Choosing moments to bound the energy of o-divinylbenzene in the Pariser–Parr–Pople model

The molecule is C₁₀H₁₀, with the SMILES C=Cc1ccccc1C=C. Its 10 carbons, numbered in that order, have one π orbital each, and the 10 bonds are 1–2–…–10 and 3–8. The Hamiltonian is H = −t Σ hᵢⱼ + U Σ nᵢ↑nᵢ↓ + Σ Vᵢⱼ(nᵢ − 1)(nⱼ − 1), where hᵢⱼ = Σσ (c†ᵢσ cⱼσ + h.c.) hops along a bond. Here t = 2.4 eV and U = 11.13 eV. The geometry is idealized as flat, with bonds of 1.4 Å, regular rings, radial bonds from the rings and 120° angles in the chains; 1–2–3–8 and 3–8–9–10 are trans. The last sum has each pair of atoms once. At r Å apart, Vᵢⱼ is the Mataga–Nishimoto form U/(1 + Ur/14.4) rounded to 0.01 eV, which at the shortest distances gives 5.35 eV at 1.40 Å, 3.87 eV at 2.425 Å and 3.52 eV at 2.80 Å.

E₀ is the lowest energy of this finite lattice model with 10 π electrons. Which of nine families of constraints raise a lower bound on it most cheaply?

Bounds are rounded outwards (lower ones down, upper ones up). Unless stated otherwise, gaps and percentages come from the printed numbers.

The Hückel levels are ±5.393, ±3.394 (twice), ±1.925 and ±1.332 eV, so 10 free electrons close a shell below a gap of 2.664 eV, at a total of −30.88 eV. With the interaction, the best determinant found, which breaks spin symmetry with |n↑ − n↓| up to 0.65, gives E₀ ≤ −16.3176 eV, and a Lanczos vector of spin 0 over 63,504 determinants gives E₀ ≤ −18.7668 eV. Their difference, 2.4492 eV, serves as the correlation energy.

A ground state makes the matrix ⟨A†B⟩ positive semidefinite for A, B in any list of operators, and has ⟨A†(Σnᵢ − 10)⟩ = 0, so the least ⟨H⟩ under these conditions is a lower bound. The first list has 1, cᵢσ, nᵢ, nᵢ↑nᵢ↓, cᵢ↑cᵢ↓, the spins Sᵢ and their adjoints. Averaging over spin rotations, particle–hole conjugation and the symmetry (1↔10, 2↔9, 3↔8, 4↔7, 5↔6) leaves 120 unknown moments, and the bound is −30.8751 eV, which up to rounding is no better than dropping the interaction. No state has the optimal moments found. They make atom 2 empty, single and double with probabilities p₀ = 0.000, p₁ = 1.000 and p₂ = 0.000, for which Cauchy–Schwarz limits √(⟨h₁₂⟩² + ⟨h₂₃⟩²) to √(8p₁)(√p₀ + √p₂) = 0.00, yet they have √(1.806² + 0.840²) = 1.99.

At atom 3 the equations of motion are
  [c₃↑, H] = −2.4c₂↑ − 2.4c₄↑ − 2.4c₈↑ + 11.13n₃↓c₃↑ + φc₃↑,
  [n₃↓c₃↑, H] = 11.13n₃↓c₃↑ + φn₃↓c₃↑ − 2.4(n₃↓c₂↑ − S⁻₃c₂↓ + c†₂↓c₃↑c₃↓) − 2.4(n₃↓c₄↑ − S⁻₃c₄↓ + c†₄↓c₃↑c₃↓) − 2.4(n₃↓c₈↑ − S⁻₃c₈↓ + c†₈↓c₃↑c₃↓),
where φ = 5.35(n₂ − 1) + 5.35(n₄ − 1) + 5.35(n₈ − 1) + 3.87(n₁ − 1) + … is the potential of the other atoms.
They suggest some of these nine candidates, each taken together with adjoints, spin-rotated images and i ↔ j:
- Hubbard operators: nᵢ↓cᵢ↑ on the 10 atoms
- bond hops: c†ᵢσ cⱼσ′ on the 10 bonds
- spin-dressed electrons: Sᶻᵢcⱼ↑ + S⁻ᵢcⱼ↓ on the 10 bonds
- pair-dressed holes: c†ⱼ↓cᵢ↑cᵢ↓ on the 10 bonds
- spin twists: Sᵢ×Sⱼ on the 10 bonds
- spin-dressed Hubbard operators: Sᶻᵢ(nⱼ↓ − ½)cⱼ↑ + S⁻ᵢ(nⱼ↑ − ½)cⱼ↓ on the 10 bonds
- distant charge dressings: nᵢcₖ↑ on the 12 pairs i, k two bonds apart
- distant hops: c†ᵢσ cₖσ′ on the 12 pairs i, k two bonds apart
- two-site density matrices: ρ ⪰ 0 on the 10 bonds

Each round tries every candidate left. The table gives the share of the remaining gap that it closes, and in brackets the moments that it adds. Of those that close at least 2% and a third of the round's largest share, the best per added moment is kept. A row ends when its family is kept. We stop after six rounds. Figures for sets whose bounds aren't printed use unrounded values.

candidate | round 1 | round 2 | round 3 | round 4 | round 5 | round 6
Hubbard operators | 76% (35) | 65% (29)
bond hops | 87% (134) | 81% (134) | 54% (134)
spin-dressed electrons | 0% (89) | 35% (83) | 35% (123) | 40% (117)
pair-dressed holes | 46% (77) | 20% (77) | 7% (117) | 18% (105) | 16% (183) | 13% (183)
spin twists | 0% (25) | 13% (25) | 0% (25) | 10% (71) | 4% (59) | 5% (59)
spin-dressed Hubbard operators | 0% (101) | 12% (95) | 27% (123) | 15% (123) | 13% (183) | 12% (183)
distant charge dressings | 0% (115) | 8% (115) | 24% (163) | 4% (163) | 13% (256) | 18% (235)
distant hops | 0% (227) | 7% (227) | 0.4% (215) | 25% (181) | 15% (166)
two-site density matrices | 34% (6)

round | added | moments | largest block | seconds for the kept set | E₀ ≥ | gap/correlation energy
1 | two-site density matrices | 126 | 6 | 0.2 | −26.8125 | 329%
2 | Hubbard operators | 155 | 10 | 0.2 | −21.5713 | 115%
3 | bond hops | 289 | 12 | 0.4 | −20.0514 | 52%
4 | spin-dressed electrons | 406 | 20 | 0.5 | −19.5382 | 31%
5 | distant hops | 572 | 20 | 0.9 | −19.4261 | 27%
6 | distant charge dressings | 807 | 32 | 1.7 | −19.3047 | 22%

The spin-dressed electrons work together with the two-site density matrices: they raise the bound by under 0.001 eV in round 1, but by 2.790 eV in round 2. Once the Hubbard operators are in, the gain from bond hops falls from 6.532 eV to 1.5199 eV. Leaving one family out of the final set multiplies its gap by 1.06 (two-site density matrices), 1.42 (Hubbard operators), 2.8 (bond hops), 1.76 (spin-dressed electrons), 1.25 (distant hops) and 1.23 (distant charge dressings).

Here are some uncertified moments of the optima found, beside the symmetry-averaged trial state's. Spin correlations are left out where the energy needn't fix them yet.

moment | round 1 | round 2 | round 6 | trial state
⟨n₁↑n₁↓⟩ | 0.089 | 0.116 | 0.118 | 0.122
⟨n₂↑n₂↓⟩ | 0.089 | 0.147 | 0.144 | 0.145
⟨n₃↑n₃↓⟩ | 0.051 | 0.164 | 0.167 | 0.176
⟨n₄↑n₄↓⟩ | 0.060 | 0.152 | 0.151 | 0.163
⟨n₅↑n₅↓⟩ | 0.060 | 0.153 | 0.151 | 0.163
⟨h₁₂⟩ | 1.529 | 1.566 | 1.558 | 1.604
⟨h₂₃⟩ | 1.172 | 0.874 | 0.773 | 0.693
⟨h₃₄⟩ | 1.203 | 1.144 | 1.133 | 1.156
⟨h₃₈⟩ | 0.903 | 1.014 | 1.050 | 1.075
⟨h₄₅⟩ | 1.304 | 1.265 | 1.225 | 1.226
⟨h₅₆⟩ | 1.304 | 1.200 | 1.164 | 1.198
⟨S₁·S₂⟩ | – | – | −0.475 | −0.495
⟨S₂·S₃⟩ | – | – | −0.119 | −0.091
⟨S₃·S₄⟩ | – | – | −0.241 | −0.236
⟨S₃·S₈⟩ | – | – | −0.200 | −0.202
⟨S₄·S₅⟩ | – | – | −0.290 | −0.269
⟨S₅·S₆⟩ | – | – | −0.266 | −0.258

With the multipliers checked in interval arithmetic, the families kept give −19.3047 ≤ E₀ ≤ −18.7668 eV. For the plain Hubbard model on the same graph, in units of t, here is the bracket with the first list and Hubbard operators, and the share of it that one more family closes.

model | Hubbard, U = 1t | Hubbard, U = 2t | Hubbard, U = 4t
E₀ ≤ | −10.560 | −8.644 | −5.902
E₀ ≥ | −10.664 | −8.988 | −6.699
bond hops | 0% | 1% | 3%
spin-dressed electrons | 58% | 58% | 54%
pair-dressed holes | 14% | 11% | 8%
spin twists | 0% | 0% | 0%
spin-dressed Hubbard operators | 28% | 28% | 33%
distant charge dressings | 12% | 8% | 4%
distant hops | 0% | 0% | 0%
two-site density matrices | 0% | 0% | 0%